3-state Potts model on the centred rectangular lattice, with J₁, J₂, J₄ and J₅

The infinite centred rectangular lattice consists of the integer points (x, y) with x + y even, with metric R² = x² + 2y². Each site has one of 3 colours s, and H = Σ J δ(sᵢ, sⱼ), counting each pair once, with couplings labelled by symmetry class.

class | R² | example | pairs per site
1 | 3 | (0,0) to (1,1) | 2
2 | 4 | (0,0) to (2,0) | 1
4 | 11 | (0,0) to (3,1) | 2
5 | 12 | (0,0) to (2,2) | 2

Bound the ground-state energy per site, E₀, for (J₁, J₂, J₄, J₅) = (−5, 2, 1, 1), (−6, −2, 1, 1) and (5, 3, 3, 1).

With spatial averages P = ⟨δ(sᵢ, sⱼ)⟩, the energy per site is E = 2J₁P₁ + J₂P₂ + 2J₄P₄ + 2J₅P₅. An inequality that holds in every state of a small cluster can be averaged over all the cluster's symmetry images. That makes it a linear constraint on these moments in any configuration, periodic or not. Below, a, b, c, … are the values on a cluster's sites, in order, and brackets give the classes of their pairs. Each step adds a constraint that the last optimum violates, and minimizes E again. The steps were picked from a wider search, with the final certificate known.

For (−5, 2, 1, 1), E = −10P₁ + 2P₂ + 2P₄ + 2P₅. Term by term, E ≥ −10 at the moments (P₁, P₂, P₄, P₅) = (1, 0, 0, 0).
On the straight row a (0,0), b (1,1), c (2,2) [ab, bc in class 1; ac in 5], weights 1, −1, 1 give ⟨Σ N²⟩ = 3 − 4P₁ + 2P₅ ≥ 1, or L₁ = 1 − 2P₁ + P₅ ≥ 0. Here N is the total weight of the sites of one colour, and 3 integers with a given sum have the least Σ N² when as equal as possible. It was −1 at the last optimum; now linear programming gives E ≥ −8 at (1, 0, 0, 1).
On the triangle a (0,0), b (2,0), c (1,1) [ac, bc in 1; ab in 2], weights 1, 1, −1 give ⟨Σ N²⟩ = 3 − 4P₁ + 2P₂ ≥ 1, or L₂ = 1 − 2P₁ + P₂ ≥ 0. It was −1; now E ≥ −6 at (1, 1, 0, 1).
On (−2,0), (0,0), (1,1) [bc in 1; ab in 2; ac in 4], weights 1, −1, 1 give ⟨Σ N²⟩ = 3 − 2P₁ − 2P₂ + 2P₄ ≥ 1, or L₃ = 1 − P₁ − P₂ + P₄ ≥ 0. It was −1; now E ≥ −16/3 at (2/3, 1/3, 0, 1/3).
The certificate is E + 16/3 = 2L₁ + (8/3)L₂ + (2/3)L₃ + (4/3)P₄, in which no term is negative. From above, a search of periodic cells suggests colour 1 where x ≡ 0, 1, 2 mod 6; otherwise colour 2 (6-site cell). Per cell 8 of 12, 2 of 6, 0 of 12 and 4 of 12 pairs are alike, which matches the optimum, so E₀ = −16/3.
Relative to the ordering energy (a uniformly random configuration’s energy minus this one’s), −4/3 + 16/3 = 4, the gap went 117%, 67%, 17%, 0, and dropping one constraint reopens it to 17% (L₁), 67% (L₂) or 17% (L₃). For general couplings the multipliers are 2J₅ on L₁, (J₂ − 2J₁ − 4J₅)/3 on L₂, (−2J₁ − 2J₂ − 4J₅)/3 on L₃ and (2J₁ + 2J₂ + 6J₄ + 4J₅)/3 on P₄. Varying J₄ alone, the proof holds for J₄ ≥ 1/3. Below 1/3 the structure is beaten by colour 1 everywhere, with moments (1, 1, 1, 1).

For (−6, −2, 1, 1), E = −12P₁ − 2P₂ + 2P₄ + 2P₅. With L₁ to L₃, E ≥ −10 at (1, 1, 1, 1).
The certificate is E + 10 = 2L₁ + 2L₃ + 6(1 − P₁). Take colour 1 everywhere. Per cell 2 of 2, 1 of 1, 2 of 2 and 2 of 2 pairs are alike, which matches the optimum, so E₀ = −10.
Relative to the ordering energy, −10/3 + 10 = 20/3, dropping one constraint reopens the gap to 30% (L₁) or 30% (L₃). For general couplings the multipliers are 2J₅ on L₁, 2J₄ on L₃, −2J₁ − 2J₄ − 4J₅ on (1 − P₁) and −J₂ − 2J₄ on (1 − P₂). Varying J₂ alone, the proof holds for J₂ ≤ −2.

For (5, 3, 3, 1), E = 10P₁ + 3P₂ + 6P₄ + 2P₅. With L₁ to L₃, E ≥ 0 at (0, 0, 0, 0).
On a (−1,−1), b (0,0), c (2,0), d (1,1) [ab, bd, cd in 1; bc in 2; ac in 4; ad in 5], unit weights give ⟨Σ N²⟩ = 4 + 6P₁ + 2P₂ + 2P₄ + 2P₅ ≥ 4+1+1, or L₄ = −1 + 3P₁ + P₂ + P₄ + P₅ ≥ 0. It was −1; now E ≥ 2 at (0, 0, 0, 1).
On the parallelogram a (0,0), b (2,0), c (−1,1), d (1,1) [ac, ad, bd in 1; ab, cd in 2; bc in 4], unit weights give ⟨Σ N²⟩ = 4 + 6P₁ + 4P₂ + 2P₄ ≥ 4+1+1, or L₅ = −1 + 3P₁ + 2P₂ + P₄ ≥ 0. It was −1; now E ≥ 5/2 at (0, 1/2, 0, 1/2).
The certificate is E − 5/2 = 2L₄ + (1/2)L₅ + (5/2)P₁ + (7/2)P₄. Take colour 1 where x ≡ 0 mod 4; colour 2 for 2; otherwise colour 3 (4-site cell). Per cell 0 of 8, 2 of 4, 0 of 8 and 4 of 8 pairs are alike, which matches the optimum, so E₀ = 5/2.
Relative to the ordering energy, 7 − 5/2 = 9/2, the gap went 56%, 11%, 0, and dropping one constraint reopens it to 22% (L₄) or 11% (L₅). As P₅ = 1/2 + L₄ − (1/2)L₅ − (3/2)P₁ − (1/2)P₄, any configuration within ε of E₀ has 1/2 − ε ≤ P₅ ≤ 1/2 + (1/2)ε.

The searches whose results were kept took under 0.01 s, with candidate clusters and inequalities already listed.